Which of P, Q, G, T1 and T2 are needed: 8 electrons in 6 orbitals of the molecule C[As]=O

The molecule CH₃AsO (SMILES C[As]=O). Its heavy atoms lie in the xy plane. Bond lengths in Å: C–As 2.00; As–O 1.58. We keep 8 electrons in 6 atom-centred combinations of RHF/def2-SVP orbitals, and freeze the other 42. They are 1 = sp(C→As), 2 = sp(As→C), 3 = sp(As), 4 = p(O), 5 = pz(As), 6 = pz(O).

H = Σ h_pq E_pq + ½ Σ (pq|rs)(E_pq E_rs − δ_qr E_ps), where E_pq = a_p†a_q + b_p†b_q, and a and b annihilate up and down electrons. Our bounds are for this finite model, defined by these rounded integrals, with h_pq = h_qp, (pq|rs) = (qp|rs) = (rs|pq) and all others zero. Repulsion integrals under 2 were replaced by their mean field. All energies are in millihartree.
h11 = −2362, h22 = −2666, h33 = −2748, h44 = −3324, h55 = −2507, h66 = −3327, h12 = −316, h13 = −72, h14 = −8, h23 = −178, h24 = −89, h34 = 59, h56 = −82
(11|11) = 722, (11|22) = 372, (11|33) = 254, (11|44) = 215, (11|55) = 271, (11|66) = 211, (22|22) = 476, (22|33) = 385, (22|44) = 296, (22|55) = 375, (22|66) = 290, (33|33) = 499, (33|44) = 250, (33|55) = 388, (33|66) = 249, (44|44) = 766, (44|55) = 283, (44|66) = 693, (55|55) = 400, (55|66) = 290, (66|66) = 772
(12|12) = 16, (13|13) = 3, (23|23) = 50, (24|24) = 5, (25|25) = 33, (26|26) = 2, (34|34) = 2, (35|35) = 73, (46|46) = 38, (56|56) = 6
(11|12) = 20, (11|13) = −22, (11|14) = 3, (11|23) = 54, (11|24) = −8, (11|34) = −6, (11|56) = −2, (22|12) = 31, (22|13) = 2, (22|14) = −2, (22|23) = 48, (22|24) = −4, (22|34) = −6, (22|56) = 2, (33|12) = 3, (33|13) = 9, (33|14) = −3, (33|23) = −11, (33|24) = −6, (33|34) = 6, (33|56) = −5, (44|12) = −5, (44|14) = 13, (44|24) = −2, (44|34) = −8, (44|56) = −10, (55|12) = 8, (55|14) = −2, (55|23) = 18, (55|34) = −2, (55|56) = 4, (66|12) = −5, (66|14) = 12, (66|23) = 2, (66|24) = −2, (66|34) = −8, (66|56) = −12
(12|23) = 15, (12|24) = −2, (13|23) = −6, (15|35) = −2, (23|24) = −4, (23|34) = −3, (23|56) = −2, (24|56) = 3, (25|35) = 21, (25|36) = −2, (25|46) = 3, (35|36) = −6

We want the energy E of the lowest singlet to within 0.2. In which order should the standard conditions be added, and which make others redundant? The variational 2-RDM (two-electron reduced density matrix) lower bound, or bootstrap, is a semidefinite program. Its unknowns are the one- and two-body moments (expectation values), and it minimizes ⟨H⟩ under conditions that the true state meets. The moments that it finds, the minimizer, need not be those of any state. They can be taken real, and averaged over spin rotations and the changes of orbitals' signs that leave H unchanged. They obey the sum rules ⟨N⟩ = 8, ⟨E_pq N⟩ = 8⟨E_pq⟩ and ⟨S²⟩ = 0, with ⟨b_p†a_q S₊⟩ = 0 since S₊ = Σ a_p†b_p annihilates a singlet. The usual conditions are ⟨O†O⟩ ≥ 0 for every O that removes two electrons (the P condition), adds two (Q) or moves one (G), and each splits into a singlet and a triplet block by the spin of O. We start with Q alone. We leave aside doublet T2, which is by far the largest block. At each step we try several further conditions, and keep the cheapest that meets the target, or else the cheapest that gains at least three quarters as much as the best.

For orbital 1, say, α1 = a1†a1, β1 = b1†b1, α1′ = 1 − α1, n1 = E11, m1 = 2 − n1, q1 = n1 − 1, S1 is its spin, and z1 and s1 project on zero and single occupation. A configuration lists the number of electrons in each orbital. The upper bound comes from a trial state, here the lowest singlet eigenvector, at −14247.452. Its main configurations, with their weights rounded down, are 112211 31.5%, 112202 19.8%, 202211 16.4%, 202202 10.4%, 022211 6.6%, 022202 4.2%. Numbers are computed in floating point unless they are called proved. Proved bounds are rounded outwards. Unproved energies and gains can be off by 1 in their last digit, as we round them so that they add up. Working uses the printed numbers, an expectation value given without working uses the unrounded moments, and a 0 may be a small number rounded.

Step 1. Q alone gives −14457.086, which leaves a gap of 209.634. We show a few of the moments, rounded, in units of 10⁻³. We mostly pick ones that differ a lot from the trial state's, or that a test below depends on.
moment | meaning | trial state | minimizer
s1 | sp(C→As) singly occupied | 571 | 1166
S1·S6 | spin correlation of sp(C→As) and pz(O) | 8 | −469
S5·S6 | spin correlation of pz(As) and pz(O) | −429 | 0
E13 | an electron from sp(As) to sp(C→As) | 2 | 87
E65 | an electron from pz(As) to pz(O) | 832 | 976
E21m1 | an electron from sp(C→As) to sp(As→C), times holes in sp(C→As) | 345 | 0
E21E65 | electrons from sp(C→As) to sp(As→C) and from pz(As) to pz(O) | 778 | 1425
Against the trial state, the minimizer changes the terms of H that move no electrons by −250.52. Among the others, it saves most on moving an electron from pz(As) to pz(O) (−29.00), then an electron from sp(As) to sp(C→As) (−15.25).

To find the numbered tests, we scan thousands of simple inequalities at the minimizer, and pick a few that it breaks, favouring short ones with a large estimated gain.

(1) This tests the amplitude for moving two electrons from sp(C→As) and pz(As) to sp(As→C) and pz(O) with the G operators u = b5†a2 and v = b6†a1.
⟨u†u⟩ = ⟨α2β5′⟩ = ⟨α2 − α2β5⟩ = 601 − 500 = 101
⟨v†v⟩ = ⟨α1β6′⟩ = ⟨α1 − α1β6⟩ = 417 − 509 = −92, which is already impossible
⟨u†v⟩ = ⟨−a2†b6†b5a1⟩ = −482
For O = u + v, ⟨O†O⟩ = 101 + (−92) + 2(−482) = −955, which is impossible. The trial state gives 104.

(2) This tests the amplitude for moving an electron from sp(C→As) to sp(As→C) with the P operators u = a1b1, v = a1b2 and w = a2b2.
⟨u†u⟩ = ⟨α1β1⟩ = −166, which is already impossible
⟨v†v⟩ = ⟨α1β2⟩ = 18
⟨w†w⟩ = ⟨α2β2⟩ = 203
⟨u†v⟩ = ⟨b2†b1α1⟩ = 482
⟨u†w⟩ = ⟨a2†b2†b1a1⟩ = 0
⟨v†w⟩ = ⟨a2†a1β2⟩ = 481
For O = 2u − 2v + w, ⟨O†O⟩ = 4(−166) + 4(18) + 203 − 8(482) + 4(0) − 4(481) = −6169, which is impossible. The trial state gives 259.

Erdahl's T1 condition is ⟨O†O + OO†⟩ ≥ 0 for any sum O of products of three annihilators. The three-body terms cancel. T2 is like T1, but for products of a creator followed by two annihilators. Doublet or quartet limits O to that spin.
A condition's cost is its number of Lagrange multipliers: one for an equation or inequality, and r(r + 1)/2 for each spin block with r rows, which makes 2034 for P, Q and G. Its least eigenvalue is that of its matrix at the current minimizer, in the moments' units, with a row for each distinct product of operators. Its gain is the rise in the bound when we add it and solve again.
condition | cost | least eigenvalue | gain
singlet P | 231 | −987 | 177.768
triplet P | 120 | 0 | 0.000
singlet G | 666 | −1974 | 204.332
triplet G | 666 | −989 | 186.332
doublet T1 | 2485 | −991 | 203.125
quartet T1 | 210 | 0 | 0.000
quartet T2 | 4095 | −990 | 203.723
We keep singlet P, and the gap falls to 31.866.

Step 2.
moment | meaning | trial state | minimizer
m4 | holes in p(O) | 80 | 195
m4q6 | holes in p(O) times excess electrons in pz(O) | 55 | 192
S1·S3 | spin correlation of sp(C→As) and sp(As) | 0 | 5
S1·S4 | spin correlation of sp(C→As) and p(O) | −31 | −85
E24 | an electron from p(O) to sp(As→C) | 284 | 399

(3) This tests the amplitude for moving an electron from pz(As) to pz(O) with the T2 operators u = b5†a4a6, v = b6†a4a6 and w = b6†a4a5, writing (u,v) for ⟨u†v + vu†⟩.
(u,u) = ⟨α4β5′α6 + α4′β5α6′⟩ = ⟨α6 + α4′β5 − α4′α6 − β5α6⟩ = 695 + 1 − 97 − 311 = 288
(v,v) = ⟨α4α6β6′ + α4′α6′β6⟩ = ⟨α6 − α4′α6 + α4′β6 − α6β6⟩ = 695 − 97 + 96 − 412 = 282
(w,w) = ⟨α4α5β6′ + α4′α5′β6⟩ = ⟨α5 − α4′α5 + α4′β6 − α5β6⟩ = 325 − 6 + 96 − 311 = 104
(u,v) = ⟨b6†b5α4′ − b6†b5α6⟩ = 10 − 336 = −326
(u,w) = ⟨−a6†b6†b5a5⟩ = −91
(v,w) = ⟨a6†a5 − a6†a5α4′ − a6†a5β6⟩ = 414 − 8 − 336 = 70
For O = 4u + 4v + w, (O,O) = 16(288) + 16(282) + 104 + 32(−326) + 8(−91) + 8(70) = −1376, which is impossible. The trial state gives 167.

(4) The spin of sp(C→As) can couple to sp(As) only while that holds one electron, and S1·S3 is −¾ in a singlet and ¼ in a triplet. So S1·S3 ≤ ¼ s3.
⟨¼ s3 − S1·S3⟩ = ¼(−2) − 5 = −5.5, which is impossible. The trial state gives 0.7.

condition | cost | least eigenvalue | gain
triplet P | 120 | 4.3 | 0.000
singlet G | 666 | −171 | 27.732
triplet G | 666 | −28 | 9.662
doublet T1 | 2485 | −73 | 25.422
quartet T1 | 210 | 0 | 0.000
quartet T2 | 4095 | −82 | 29.259
We keep singlet G, and the gap falls to 4.134.

Step 3. The unit is now 10⁻⁴.
moment | meaning | trial state | minimizer
z3 | sp(As) empty | 39 | 76
S1·S2 | spin correlation of sp(C→As) and sp(As→C) | −3970 | −4061
S1·S5 | spin correlation of sp(C→As) and pz(As) | −83 | −345
S2·S5 | spin correlation of sp(As→C) and pz(As) | 87 | 382
E53² | a pair from sp(As) to pz(As) | −727 | −977

(5) This tests the amplitude for moving an electron from p(O) to sp(As→C) with the T1 operators u = a1a2b5, v = a1a4b5 and w = a1b2a5.
(u,u) = ⟨α1α2β5 + α1′α2′β5′⟩ = ⟨1 − α1 − α2 − β5 + α1α2 + α1β5 + α2β5⟩ = 60
(v,v) = ⟨α1α4β5 + α1′α4′β5′⟩ = ⟨α4′ − α1α4′ + α1β5 − α4′β5⟩ = 1939
(w,w) = ⟨α1β2α5 + α1′β2′α5′⟩ = ⟨1 − α1 − β2 − α5 + α1β2 + α1α5 + β2α5⟩ = 2537
(u,v) = ⟨−a2†a4 + a2†a4α1 + a2†a4β5⟩ = 369
(u,w) = ⟨−a2†b5†b2a5⟩ = 254
(v,w) = ⟨−a5†b2†b5a4⟩ = −17
For O = 11u − 2v − w, (O,O) = 121(60) + 4(1939) + 2537 − 44(369) − 22(254) + 4(−17) = −4339, which is impossible. The trial state gives 2482.

(6) This tests a diagonal element of T2 on sp(C→As) and sp(As), with u = b3†b1a3.
(u,u) = ⟨β1α3β3′ + β1′α3′β3⟩ = ⟨α3′ − β1α3′ + β1β3′ − α3′β3′⟩ = 62 − 47 + 36 − 76 = −25, which is impossible. The trial state gives 9.2.

condition | cost | least eigenvalue | gain
triplet P | 120 | 30 | 0.000
triplet G | 666 | −145 | 2.377
doublet T1 | 2485 | −143 | 2.158
quartet T1 | 210 | 1.5 | 0.000
quartet T2 | 4095 | −164 | 3.638
We keep quartet T2, and the gap falls to 0.496.

Step 4.
moment | meaning | trial state | minimizer
S1·S5 | spin correlation of sp(C→As) and pz(As) | −83 | −107
S2·S5 | spin correlation of sp(As→C) and pz(As) | 87 | 109
S2·S6 | spin correlation of sp(As→C) and pz(O) | −92 | −115
E24 | an electron from p(O) to sp(As→C) | 2842 | 2850
E53² | a pair from sp(As) to pz(As) | −727 | −745
Against the trial state, the minimizer changes the terms of H that move no electrons by −0.53. Among the others, it saves most on moving an electron from p(O) to sp(As→C) (−0.18), then a pair from sp(As) to pz(As) (−0.13), then a pair from sp(As) to sp(As→C) (−0.12).

condition | cost | least eigenvalue | gain
triplet P | 120 | 23 | 0.000
triplet G | 666 | −0.03 | 0.000
doublet T1 | 2485 | −1.8 | 0.029
quartet T1 | 210 | 4.0 | 0.000
The last addition has cut the gain of triplet G from 2.377 to 0.000. We keep doublet T1, and the gap falls to 0.467.

In one more step we solve with 3 conditions, but the one that we would keep narrows the gap by under 1%. We stop without it.

The bound falls short of the target.

T2′ extends T2 by letting each of its two squares add its own single annihilators, on any of the same orbitals, to O.
We are left with singlet Q, triplet Q, singlet P, singlet G, quartet T2 and doublet T1, which cost 7828 and leave 0.467. For comparison, P, Q and G leave 1.757, and all nine blocks leave 0.462. Adding all of T2′ to those, at a cost of 30201, would leave 0.020.

For the conditions that we kept, the Lagrange multipliers write H as a constant plus terms with nonnegative expectation values (a sum-of-squares certificate, too long to print). Rounding them and the trial state, checking in exact arithmetic and rounding the result outwards proves −14247.919 ≤ E ≤ −14247.451.
Evaluating the certificate in the trial state shows where the remaining gap is, rounded so as to add up: 0.048 in singlet Q, 0.055 in triplet Q, 0.036 in singlet P, 0.154 in singlet G, 0.155 in quartet T2 and 0.019 in doublet T1.